Do the charges −1, −1 and 3/2 bind at masses 1, 1/2 and 1?

In the 3D continuum (ħ = 1), three particles with masses 1, 1/2 and 1 and charges −1, −1 and 3/2 have
H = p₁²/2 + p₂² + p₃²/2 + 1/r₁₂ − 3/(2r₁₃) − 3/(2r₂₃).
E is the bottom of the spectrum at zero total momentum, with no exchange symmetry imposed.

Final and intermediate bounds are rounded outwards (lower ones down, upper ones up), with their coefficients rounded in the safe direction. Percentages come from the printed numbers.

1. The threshold. The atom 13 has reduced mass 1/2 and energy −9/16 and the atom 23 has reduced mass 1/3 and energy −3/8, so binding means E < −9/16. Far away, particle 2 feels −1/(2r), which guarantees some binding but not how much.

2. One exponential. Any state's mean energy bounds E from above. Put r₁₂ = x + y, r₁₃ = x + z, r₂₃ = y + z, with volume r₁₂r₁₃r₂₃ dx dy dz. For the weight exp(−αx − βy − γz), let Π = αβγ. In units of 1/Π³, the overlap (the integral of 1) is 2(α + β + γ)(αβ + αγ + βγ) − 4Π, and the integral of 1/r₁₂ is 2α²β² + (α + β + γ)Π. By parts, ψ = e^(−F) has ⟨p²⟩ = ⟨∇²F⟩/2. Between two exponentials with exponents a, b and a′, b′ at a particle, its p² gives (a + b)(a′ + b′) − (ab′ + a′b)(1 − cos θ), with θ the angle there, and the integral of 1 − cos θ₁ is 4α²(β + γ). Take ψ = exp(−5r₁₃/2 − r₂₃).
ψ² has (α, β, γ) = (5, 2, 7), Π = 70 and overlap 2·14·59 − 4·70 = 1372. 1/r₁₂ gives 2·10² + 980 = 1180, 1/r₁₃ gives 2·35² + 980 = 3430 and 1/r₂₃ gives 2·14² + 980 = 1372.
Then p₁² gives (5/2)·3430 = 8575, p₂² gives 1372 and p₃² gives (5/2)·3430 + 1372 = 9947. The kinetic energy is (1/2)·8575 + 1372 + (1/2)·9947 = 10633 and the net attraction is −1180 + (3/2)·3430 + (3/2)·1372 = 6023.
Multiplying the exponents by λ gives ⟨H⟩ ≤ 7.75λ² − 4.38994λ. At λ ≈ 0.2832, E ≤ −4.38994²/(4·7.75) ≤ −0.62166. That is 10.5% below −9/16.

3. Two exponentials. Take ψ = φ + 0.9χ, with φ = exp(r₁₂ − 6r₁₃ − 6r₂₃) and χ = exp(−r₁₂ − 8r₁₃ − r₂₃).
φ² has (α, β, γ) = (10, 10, 24), Π = 2400 and overlap 2·44·580 − 4·2400 = 41440. 1/r₁₂ gives 2·100² + 105600 = 125600, 1/r₁₃ gives 2·240² + 105600 = 220800 and 1/r₂₃ gives 2·240² + 105600 = 220800.
Then p₁² gives −125600 + 6·220800 = 1199200, p₂² gives −125600 + 6·220800 = 1199200 and p₃² gives 6·220800 + 6·220800 = 2649600. The kinetic energy is (1/2)·1199200 + 1199200 + (1/2)·2649600 = 3123600 and the net attraction is −125600 + (3/2)·220800 + (3/2)·220800 = 536800.
φχ has (α, β, γ) = (14, 7, 21), Π = 2058 and overlap 2·42·539 − 4·2058 = 37044. 1/r₁₂ gives 2·98² + 86436 = 105644, 1/r₁₃ gives 2·294² + 86436 = 259308 and 1/r₂₃ gives 2·147² + 86436 = 129654. The three 1 − cos θ give 21952, 6860 and 37044.
Then p₁² gives 45·37044 + 2·21952 = 1710884, p₂² gives 10·37044 − 5·6860 = 336140 and p₃² gives 108·37044 − 54·37044 = 2000376. The kinetic energy is (1/2)·1710884 + 336140 + (1/2)·2000376 = 2191770 and the net attraction is −105644 + (3/2)·259308 + (3/2)·129654 = 477799.
χ² has (α, β, γ) = (18, 4, 18), Π = 1296 and overlap 2·40·468 − 4·1296 = 32256. 1/r₁₂ gives 2·72² + 51840 = 62208, 1/r₁₃ gives 2·324² + 51840 = 261792 and 1/r₂₃ gives 2·72² + 51840 = 62208.
Then p₁² gives 62208 + 8·261792 = 2156544, p₂² gives 62208 + 62208 = 124416 and p₃² gives 8·261792 + 62208 = 2156544. The kinetic energy is (1/2)·2156544 + 124416 + (1/2)·2156544 = 2280960 and the net attraction is −62208 + (3/2)·261792 + (3/2)·62208 = 423792.
Relative to φ², the other two have the weights 1.8·(400/343)³ ≈ 2.854763 and 0.81·(50/27)³ ≈ 5.144033. The sums are about 313117.8 for the norm, 21113920 for the kinetic energy and 4080803 for the attraction.
Multiplying the exponents by λ gives ⟨H⟩ ≤ 67.4313λ² − 13.0328λ. At λ ≈ 0.09664, E ≤ −13.0328²/(4·67.4313) ≤ −0.62972.

Result: E ≤ −0.62972. The system is bound by at least 0.62972 − 9/16 = 0.06722, or about 12.0% of the atom's binding energy. A large basis gives −0.63532 (uncertified), so the proof finds about 92% of the binding.
Step 3's state has ⟨1/r₁₂⟩ ≤ 0.231, ⟨1/r₁₃⟩ ≈ 0.712 and ⟨1/r₂₃⟩ ≈ 0.281. So it stays below −9/16 while the coefficient of 1/r₁₂ is under 1 + 0.06722/0.231 ≥ 1.29.

Second case. Three particles with masses 1, 1/2 and 1 and charges −1, −0.95 and 3/2 have
H = p₁²/2 + p₂² + p₃²/2 + 0.95/r₁₂ − 3/(2r₁₃) − 1.425/r₂₃.

1. The threshold. The atom 13 has reduced mass 1/2 and energy −9/16 and the atom 23 has reduced mass 1/3 and energy −0.3384375, so binding means E < −9/16. Far away, particle 2 feels −0.475/r, which guarantees some binding but not how much.

2. One exponential. Take ψ = exp(−3r₁₃/2 − r₂₃/2).
ψ² has (α, β, γ) = (3, 1, 4), Π = 12 and overlap 2·8·19 − 4·12 = 256. 1/r₁₂ gives 2·3² + 96 = 114, 1/r₁₃ gives 2·12² + 96 = 384 and 1/r₂₃ gives 2·4² + 96 = 128.
Then p₁² gives (3/2)·384 = 576, p₂² gives (1/2)·128 = 64 and p₃² gives (3/2)·384 + (1/2)·128 = 640. The kinetic energy is (1/2)·576 + 64 + (1/2)·640 = 672 and the net attraction is −0.95·114 + (3/2)·384 + 1.425·128 = 650.1.
Multiplying the exponents by λ gives ⟨H⟩ ≤ 2.625λ² − 2.53945λ. At λ ≈ 0.4837, E ≤ −2.53945²/(4·2.625) ≤ −0.61417. That is 9.2% below −9/16.

3. Two exponentials. Take ψ = φ + 0.9χ, with φ = exp(−r₁₂ − 8r₁₃ − r₂₃) and χ = exp(r₁₂ − 6r₁₃ − 6r₂₃).
φ² has (α, β, γ) = (18, 4, 18), Π = 1296 and overlap 2·40·468 − 4·1296 = 32256. 1/r₁₂ gives 2·72² + 51840 = 62208, 1/r₁₃ gives 2·324² + 51840 = 261792 and 1/r₂₃ gives 2·72² + 51840 = 62208.
Then p₁² gives 62208 + 8·261792 = 2156544, p₂² gives 62208 + 62208 = 124416 and p₃² gives 8·261792 + 62208 = 2156544. The kinetic energy is (1/2)·2156544 + 124416 + (1/2)·2156544 = 2280960 and the net attraction is −0.95·62208 + (3/2)·261792 + 1.425·62208 = 422236.8.
φχ has (α, β, γ) = (14, 7, 21), Π = 2058 and overlap 2·42·539 − 4·2058 = 37044. 1/r₁₂ gives 2·98² + 86436 = 105644, 1/r₁₃ gives 2·294² + 86436 = 259308 and 1/r₂₃ gives 2·147² + 86436 = 129654. The three 1 − cos θ give 21952, 6860 and 37044.
Then p₁² gives 45·37044 + 2·21952 = 1710884, p₂² gives 10·37044 − 5·6860 = 336140 and p₃² gives 108·37044 − 54·37044 = 2000376. The kinetic energy is (1/2)·1710884 + 336140 + (1/2)·2000376 = 2191770 and the net attraction is −0.95·105644 + (3/2)·259308 + 1.425·129654 = 473357.15.
χ² has (α, β, γ) = (10, 10, 24), Π = 2400 and overlap 2·44·580 − 4·2400 = 41440. 1/r₁₂ gives 2·100² + 105600 = 125600, 1/r₁₃ gives 2·240² + 105600 = 220800 and 1/r₂₃ gives 2·240² + 105600 = 220800.
Then p₁² gives −125600 + 6·220800 = 1199200, p₂² gives −125600 + 6·220800 = 1199200 and p₃² gives 6·220800 + 6·220800 = 2649600. The kinetic energy is (1/2)·1199200 + 1199200 + (1/2)·2649600 = 3123600 and the net attraction is −0.95·125600 + (3/2)·220800 + 1.425·220800 = 526520.
Relative to φ², the other two have the weights 1.8·(216/343)³ ≈ 0.4495225 and 0.81·(27/50)³ ≈ 0.1275458. The sums are about 54193.6 for the norm, 3664610 for the kinetic energy and 702177 for the attraction.
Multiplying the exponents by λ gives ⟨H⟩ ≤ 67.6208λ² − 12.9568λ. At λ ≈ 0.09580, E ≤ −12.9568²/(4·67.6208) ≤ −0.62066.

Result: E ≤ −0.62066. The system is bound by at least 0.62066 − 9/16 = 0.05816, or about 10.3% of the atom's binding energy. A large basis gives −0.62539 (uncertified), so the proof finds about 92% of the binding.
Step 3's state has ⟨1/r₁₂⟩ ≤ 0.223, ⟨1/r₁₃⟩ ≈ 0.719 and ⟨1/r₂₃⟩ ≈ 0.263. So it stays below −9/16 while the coefficient of 1/r₁₂ is under 0.95 + 0.05816/0.223 ≥ 1.21.